Boundary terms in a cluster bound for the extended Hubbard model of poly(butadiynylene p-phenylene)

An infinite chain of C10H4 units is modelled by one π orbital on each of the sites A, B, C, D, E, F, G, L, M, O (carbon). Each cell's bonds, with the far end's cell offset in brackets, are of five types:
  α: A–B, C–D, with t = 3
  β: E–F, E–O, G–L, L–M, with t = 2.4
  γ: F–G, M–O, with t = 2.4
  δ: B–C, with t = 2.2
  ζ: D–E, L–A(1), with t = 2.2
Coordination numbers are 2 for A, B, C, D, F, G, M and O, and 3 for E and L.

  H = Σ_bonds [−t T_ij + V q_i q_j] + Σ_sites (U/2) q_i²,

with T_ij = Σ_σ (c†_iσ c_jσ + h.c.) and q_i = n_i − 1. Here V = 3 and U = 8. Energies are in eV. There are n = 19/20 electrons per site, or 19/2 per cell (the neutral chain has 10 per cell, so it is doped), and e is the ground-state energy per site.

Take the cluster B0 C0 D0 E0 F0 G0, with sites numbered 1 to 6 in that order. Sites are named by position, so B1 is site B of cell 1. Which equalities between the means of equivalent operators raise its lower bound on e most, starting from equal weights?

Bounds are rounded outwards (lower ones down, upper ones up). Gaps and percentages come from the printed numbers.

Averaging a ground state over the lattice's symmetries keeps its energy and gives equivalent terms equal means. The equivalent sites are A ~ D, B ~ C, E ~ L and F ~ G ~ M ~ O. So if a cluster operator h has the same total coefficient, for each type of term, as one cell of H − μ Σ q_i, then 10e + 0.5μ = ⟨h⟩, which is at least the lowest level λ of h over all sectors of particle number and Sᶻ. Each bound has its own best μ, and a cluster's means refer to a mixture of the lowest states of h with the right density. The cluster has the bonds α 23, β 45, γ 56, δ 12, ζ 34. Equal weights give
  h = −6 T_23 − 9.6 T_45 − 4.8 T_56 − 2.2 T_12 − 4.4 T_34 + 8(q_3² + q_4² + q_5² + q_6²) + 4(q_1² + q_2²) + 6(q_2 q_3 + q_3 q_4 + q_5 q_6) + 12 q_4 q_5 + 3 q_1 q_2 − μ[2(q_3 + q_4 + q_5 + q_6) + (q_1 + q_2)],
and e ≥ −2.8526 at μ ≈ −2.37. The largest sector has 400 states. Some of the means that should agree are (uncertified)
  q_1² 0.194, q_2² 0.432;
  q_5² 0.465, q_6² 0.124;
  q_1 −0.131, q_2 0.115;
  q_5 −0.040, q_6 −0.061.

Upper bounds come from trial states. Uncorrelated sites, filled at random so as to minimize just the on-site terms, have energy 0.20825. A Hartree–Fock state (local spins up to 0.04, a net spin of 0.03 per site) gives e ≤ −1.9330. Matrix-product states of bond dimension 16, 40 and 100 give e ≤ −2.0929, −2.1481 and −2.1574. A gap is the distance from a lower bound to −2.1574, relative to the energy 0.20825 + 2.1574 ≈ 2.3657 gained over the uncorrelated sites.

If operators O₁ and O₂ are equivalent in the lattice, a multiple of O₁ − O₂ may be added to h, and the best one forces ⟨O₁⟩ = ⟨O₂⟩. We write X_ij = Σ_σ (c†_iσ c_jσ + h.c.)(n_i,−σ − ½). For the five types of operator whose means disagree most, among simple ones on up to three orbitals, imposing just the most violated relation gives
  q_5² − q_6², with mean 0.341: e ≥ −2.7292;
  q_2 − q_1, with mean 0.246: e ≥ −2.8391;
  q_2² − q_1², with mean 0.238: e ≥ −2.8259;
  q_2 q_1² − q_1 q_2², with mean 0.113: e ≥ −2.8466;
  X_21 − X_12, with mean 0.088: e ≥ −2.8504.
Each step below makes such trials and keeps the best, reoptimizing all coefficients. An arrow is a translation, and ~ another symmetry.
step | O₁ | O₂ | their sites | ⟨O₁⟩, ⟨O₂⟩ before | both after | lower bound | its rise as a share of the starting gap
1 | q_5² | q_6² | F0 ~ G0 | 0.465, 0.124 | 0.396 | −2.7292 | 18%
2 | q_2² | q_1² | C0 ~ B0 | 0.415, 0.111 | 0.378 | −2.6635 | 9.5%
3 | q_5 | q_6 | F0 ~ G0 | 0.040, −0.220 | −0.042 | −2.6512 | 1.8%
4 | q_2 | q_1 | C0 ~ B0 | 0.055, −0.238 | −0.028 | −2.6348 | 2.4%
5 | X_12 | X_21 | B0 C0 ~ C0 B0 | 0.004, −0.031 | −0.016 | −2.6342 | 0.1%
6 | X_65 | X_56 | G0 F0 ~ F0 G0 | −0.026, −0.050 | −0.040 | −2.6336 | 0.1%

Steps 5 and 6 bring in operators that h did not contain. Rounded to three decimals, the final certificate, at μ = −1.642, adds to h
  6.715(q_5² − q_6²) + 3.204(q_2² − q_1²) + 2.414(q_5 − q_6) + 1.268(q_2 − q_1) + 0.352(X_12 − X_21) + 0.429(X_65 − X_56).
With 0, 1, 2, … electrons the lowest levels are about 56.58, 20.96, −1.90, −17.32, −26.38, −27.156, −27.157, −25.52, −23.25, −8.05, 14.28, 44.23, 89.42. The proved minimum gives e ≥ [−27.1570 + 1.642 × 0.5]/10 = −2.6336.

Optimizing the weights of H's terms imposes 4 relations and gives −2.6348. Whole families add to that:
family | more relations | lower bound | share of that gap closed
+ X_ij | 2 | −2.6336 | 0.3%
+ q_i q_j² | 2 | −2.6342 | 0.1%
+ the families on up to two orbitals together | 4 | −2.6336 | 0.3%
The single families' largest mismatches at the optimized weights are X_12 0.004 against X_21 −0.031; q_1 q_2² 0.001 against q_2 q_1² −0.013.
The last row took 0.2 s from a warm start, and the six chosen relations reach 100% of its gain over their starting point.

The gap 0.4762 of the best bound splits among the terms of H by the difference of their uncertified means:
term | coefficient per site | mean in the bound | in the best trial state | part of the gap
q_i² on E and L | 0.8 | 0.42742 | 0.41264 | −0.012
q_i² on F, G, M and O | 1.6 | 0.41374 | 0.37757 | −0.058
T_ij on α bonds | −0.6 | 1.58012 | 1.55465 | 0.015
q_i q_j on α bonds | 0.6 | −0.26888 | −0.25217 | 0.010
T_ij on β bonds | −0.96 | 1.62155 | 1.07995 | 0.520
q_i q_j on β bonds | 1.2 | −0.30763 | −0.16592 | 0.170
T_ij on γ bonds | −0.48 | 0.97978 | 1.34589 | −0.176
q_i q_j on γ bonds | 0.6 | −0.15944 | −0.21000 | −0.030
T_ij on δ bonds | −0.22 | 0.97833 | 0.76999 | 0.046
q_i q_j on δ bonds | 0.3 | −0.15005 | −0.10840 | 0.012
T_ij on ζ bonds | −0.44 | 0.73838 | 0.76389 | −0.011
Three smaller terms, not listed, make up −0.010.

Result: −2.6336 ≤ e ≤ −2.1574 eV, a gap of 20%. The lower bound comes from step 6, as worked above. The best mean-field energy found, −1.9330, is too high by 0.2244 to 0.7006.